The number of promoted electrons in fulminic acid from density matrices under an energy cap

Fulminic acid, HCNO, is linear, in the order H–C–N–O along z. It has C–H = 1.07 Å, C–N = 1.17 Å and N–O = 1.20 Å. Ĥ is the Coulomb Hamiltonian of 8 electrons (14 more are frozen) in 9 orbitals: 1π⁴ 2π⁴ of Hartree–Fock (RHF) in cc-pVDZ, and the 5 virtual combinations closest to the STO-3G space. Its rounded integrals define a finite-basis problem, not the continuum one. Energies are in mEh, with totals counted from E(RHF) = −167.642 Eh. The Fock levels are 1π −675 (52% on N), 2π −401 (54% on O), 3π 266 (47% on C), 8σ 402 (40% on C), 9σ 670 (36% on O) and 10σ 1286 (44% on C). Percentages are uncertified weights of orbitals on atoms and, below, of vectors in excitations i → a of the RHF determinant (only the largest are listed).

ψ is the lowest of 1386 ¹A₁ states (in C₂v), and A is the number of promoted electrons, the total occupation of the orbitals that RHF leaves empty. Operators are projected on these states. Enclose ⟨A⟩ in ψ by semidefinite programs over the 504 elements of the one- and two-electron density matrices, given the electron number N, the spin S and an upper bound U on the energy. Bounds are rounded outwards. Widths are taken from the printed bounds; other table entries, intermediate steps and diagnostics use unrounded values.

The one-electron matrix of A has the rounded eigenvalues 0 (×4), 1 (×5). Filling the unrounded ones from either end with 4 pairs gives A₋ = 0 ≤ A ≤ A₊ = 8. Every state has ⟨O†O⟩ ≥ 0 for O ~ aa (D), a†a† (Q) and a†a (G), and ⟨O†O + OO†⟩ ≥ 0 for aaa (T1) and a†aa (T2). For O ~ a†a that keep its spin and spatial symmetry, the eigenstate ψ also obeys 9 Brillouin equations ⟨[Ĥ, O]⟩ = 0 (B) and, being the lowest, stability, ⟨[O†, [Ĥ, O]]⟩ ≥ 0 (St). So ⟨A⟩ lies between the extremes of A over all density matrices that pass these tests and have ⟨Ĥ⟩ ≤ U; no gap is needed. With U = −96.36, from full CI, verified dual solutions give these intervals, whose widths are in units of 0.155, the distance from RHF's 0 to the uncertified true 0.155:
conditions | largest block | seconds | energy ≥ | ⟨A⟩ | width
D and occupations ≤ 2 | 18 | 0.66 | −3874 | [A₋, 6.27] | 40
DQ | 18 | 0.90 | −971 | [0.01, 5.07] | 33
DQG | 27 | 2.1 | −109 | [0.08, 0.35] | 1.7
DQG + B | 27 | 1.9 | −109 | [0.08, 0.35] | 1.7
DQG + T1 + T2 | 189 | 88 | −97.5 | [0.127, 0.198] | 0.46
DQG + T1 + T2 + B | 189 | 87 | −97.5 | [0.127, 0.198] | 0.46

B removes under 3% of the DQG width. It cannot raise the energy bound, since the relaxed set is closed under orbital rotations. T1 and T2 take the distance from that bound to U from 12.64 to 1.14, for which a square-root law predicts a width of 0.27×√(1.14/12.64) ≈ 0.081; it is 0.071. Keeping occupations between 0 and 2, DQG + B gives [0.06, 0.45] without D, [0.06, 0.49] without Q and [0.01, 5.06] without G.

On states of this N and S, with the squares O†O sorted by O's spin, the DQG certificates read, with rounded multipliers, A − 0.08 ⪰ 0.00341(U − Ĥ) + squares, whose mean in ψ includes 66% from singlet G, 14% from triplet G and 7.6% from singlet Q; and 0.35 − A ⪰ 0.00719(U − Ĥ) + squares, whose mean in ψ includes 61% from singlet G, 17% from singlet Q and 11% from singlet D. DQG's extreme one-electron density matrices (uncertified) differ most in:
element | of A | at the minimum | in ψ | at the maximum
3π (one orbital) | 1 | 0.035 | 0.075 | 0.148
2π (one orbital) | 0 | 1.975 | 1.945 | 1.877
1π (one orbital) | 0 | 1.985 | 1.978 | 1.953
2π–3π | 0 | 0.015 | 0.024 | 0.037
The minimum has |⟨[Ĥ, O]⟩| = 9.0 for the rotation of 2π into 3π, and a violated doublet T2 condition, led by a†(2π) a(1π) a(3π). The maximum has |⟨[Ĥ, O]⟩| = 10 for the rotation of 2π into 3π, and a violated doublet T2 condition, led by a†(3π) a(1π) a(3π).

Looser caps give these intervals, beside the extremes over genuine states under the same cap:
cap U | all ¹A₁ states (uncertified) | DQG | DQG + B | DQG + B + St
none | – | [A₋, A₊] | [A₋, 7.53] | [A₋, 6.77]
0 (RHF) | [0.00, 0.68] | [A₋, 0.79] | [A₋, 0.79] | [A₋, 0.79]
−89.0 (CISD) | [0.08, 0.26] | [0.05, 0.39] | [0.05, 0.39] | [0.05, 0.39]
−96.36 (full CI) | [0.1526, 0.1577] | [0.08, 0.35] | [0.08, 0.35] | [0.08, 0.35]

With no cap, B and St leave 85% of DQG's interval, and B alone 94%. Every other configuration has A ≥ 1, so the RHF determinant has a weight of at least 0.802 in ψ.